Power iteration with two-sided bounds for the spin-3/2 XXZ model on a square

The bonds ⟨ij⟩ are 1–2, 1–4, 2–3, 3–4. H = Σ J [SᵢˣSⱼˣ + SᵢʸSⱼʸ + Δ SᵢᶻSⱼᶻ], in the sector whose total Sᶻ is N below its maximum. Enclose the lowest eigenvalue E₀ for
  (a) N = 4; J = 4; Δ = 1
  (b) N = 4; J = 4; Δ = −2
  (c) N = 4; J = 4; Δ = 1/2

Bounds are rounded outwards (lower ones down, upper ones up). Percentages come from the rounded numbers as printed.

(a) Turn sites 1 and 3 by π about z, which reverses the sign of the transverse terms (Marshall). Label each site by its number m of steps down from Sᶻ = 3/2, and write each coefficient as ψ times the root of the product of the binomial coefficients C(3, m). No off-diagonal element is positive, so by Perron–Frobenius some ground state is nonnegative and has every symmetry. Up to the site permutations (1 2 3 4) and (1 3), the amplitudes (with their weights) are ψ₁ on 3100 (24), ψ₂ on 3010 (12), ψ₃ on 2200 (36), ψ₄ on 2110 (216), ψ₅ on 2101 (108), ψ₆ on 2020 (18), ψ₇ on 1111 (81). The weight w counts the configurations that share an amplitude, times that product. H is symmetric for the squared norm Σ wψ², and ⟨H⟩ = Σ wψ(Hψ)/Σ wψ². On the amplitudes, H acts as
  (Hψ)₁ = −6ψ₂ − 12ψ₃ − 18ψ₅
  (Hψ)₂ = −12ψ₁ − 12ψ₂ − 36ψ₄
  (Hψ)₃ = −8ψ₁ + 4ψ₃ − 24ψ₄
  (Hψ)₄ = −2ψ₂ − 4ψ₃ − 14ψ₅ − 4ψ₆ − 12ψ₇
  (Hψ)₅ = −4ψ₁ − 28ψ₄ + 4ψ₅
  (Hψ)₆ = −48ψ₄ − 12ψ₆
  (Hψ)₇ = −32ψ₄ + 4ψ₇

For any positive ψ, E₀ lies between the least and the greatest ratio Hψ/ψ (Collatz–Wielandt), taken entry by entry. A well-chosen constant minus H amplifies the ground state. Apply 6 − H repeatedly, removing common factors. Each row gives valid bounds, rounded outwards, with the first entry that sets each, and the best are kept:
ψ | Hψ | least ratio | greatest ratio
(1, 1, 1, 1, 1, 1, 1) | (−36, −60, −28, −36, −28, −60, −28) | −60.0000 (ψ₂) | −28.0000 (ψ₃)
(21, 33, 17, 21, 17, 33, 17) | (−708, −1404, −604, −708, −604, −1404, −604) | −42.5455 (ψ₂) | −33.7142 (ψ₁)
(417, 801, 353, 417, 353, 801, 353) | (−15396, −29628, −11932, −15396, −11932, −29628, −11932) | −36.9888 (ψ₂) | −33.8016 (ψ₃)
The last ψ has ⟨H⟩ = −3200491620/89018415 ≤ −35.9531.

Hence −36.9888 ≤ E₀ ≤ −35.9531, a gap of 4.3% of the trial energy's depth below the best unsymmetrized configuration (at −12). Numerically (uncertified) E₀ ≈ −36.0000, so the lower bound has 95% of the slack.

(b) Now
  (Hψ)₁ = −6ψ₂ − 12ψ₃ − 18ψ₅
  (Hψ)₂ = −12ψ₁ + 24ψ₂ − 36ψ₄
  (Hψ)₃ = −8ψ₁ − 8ψ₃ − 24ψ₄
  (Hψ)₄ = −2ψ₂ − 4ψ₃ − 14ψ₅ − 4ψ₆ − 12ψ₇
  (Hψ)₅ = −4ψ₁ − 28ψ₄ − 8ψ₅
  (Hψ)₆ = −48ψ₄ + 24ψ₆
  (Hψ)₇ = −32ψ₄ − 8ψ₇

Apply 24 − H repeatedly:
ψ | Hψ | least ratio | greatest ratio
(1, 1, 1, 1, 1, 1, 1) | (−36, −24, −40, −36, −40, −24, −40) | −40.0000 (ψ₃) | −24.0000 (ψ₂)
(15, 12, 16, 15, 16, 12, 16) | (−552, −432, −608, −552, −608, −432, −608) | −38.0000 (ψ₃) | −36.0000 (ψ₂)
(57, 45, 62, 57, 62, 45, 62) | (−2130, −1656, −2320, −2130, −2320, −1656, −2320) | −37.4194 (ψ₃) | −36.8000 (ψ₂)
The last ψ has ⟨H⟩ = (−2913840 − 894240 − 5178240 − 26224560 − 15534720 − 1341360 − 11651040)/(77976 + 24300 + 138384 + 701784 + 415152 + 36450 + 311364) ≤ −37.3740.

Hence −37.4194 ≤ E₀ ≤ −37.3740, a gap of 0.15% of the trial energy's depth below the best unsymmetrized configuration (at −8). Numerically E₀ ≈ −37.3742, so the lower bound has over 99% of the slack.

(c) Now
  (Hψ)₁ = −6ψ₂ − 12ψ₃ − 18ψ₅
  (Hψ)₂ = −12ψ₁ − 6ψ₂ − 36ψ₄
  (Hψ)₃ = −8ψ₁ + 2ψ₃ − 24ψ₄
  (Hψ)₄ = −2ψ₂ − 4ψ₃ − 14ψ₅ − 4ψ₆ − 12ψ₇
  (Hψ)₅ = −4ψ₁ − 28ψ₄ + 2ψ₅
  (Hψ)₆ = −48ψ₄ − 6ψ₆
  (Hψ)₇ = −32ψ₄ + 2ψ₇

Apply 8 − H repeatedly:
ψ | Hψ | least ratio | greatest ratio
(1, 1, 1, 1, 1, 1, 1) | (−36, −54, −30, −36, −30, −54, −30) | −54.0000 (ψ₂) | −30.0000 (ψ₃)
(22, 31, 19, 22, 19, 31, 19) | (−756, −1242, −666, −756, −666, −1242, −666) | −40.0646 (ψ₂) | −34.3636 (ψ₁)
(466, 745, 409, 466, 409, 745, 409) | (−16740, −26838, −14094, −16740, −14094, −26838, −14094) | −36.0242 (ψ₂) | −34.4596 (ψ₃)
The last ψ has ⟨H⟩ = −3769031250/106406415 ≤ −35.4210.

Hence −36.0242 ≤ E₀ ≤ −35.4210, a gap of 2.1% of the trial energy's depth below the best unsymmetrized configuration (at −6). Numerically E₀ ≈ −35.4319, so the lower bound has 98% of the slack.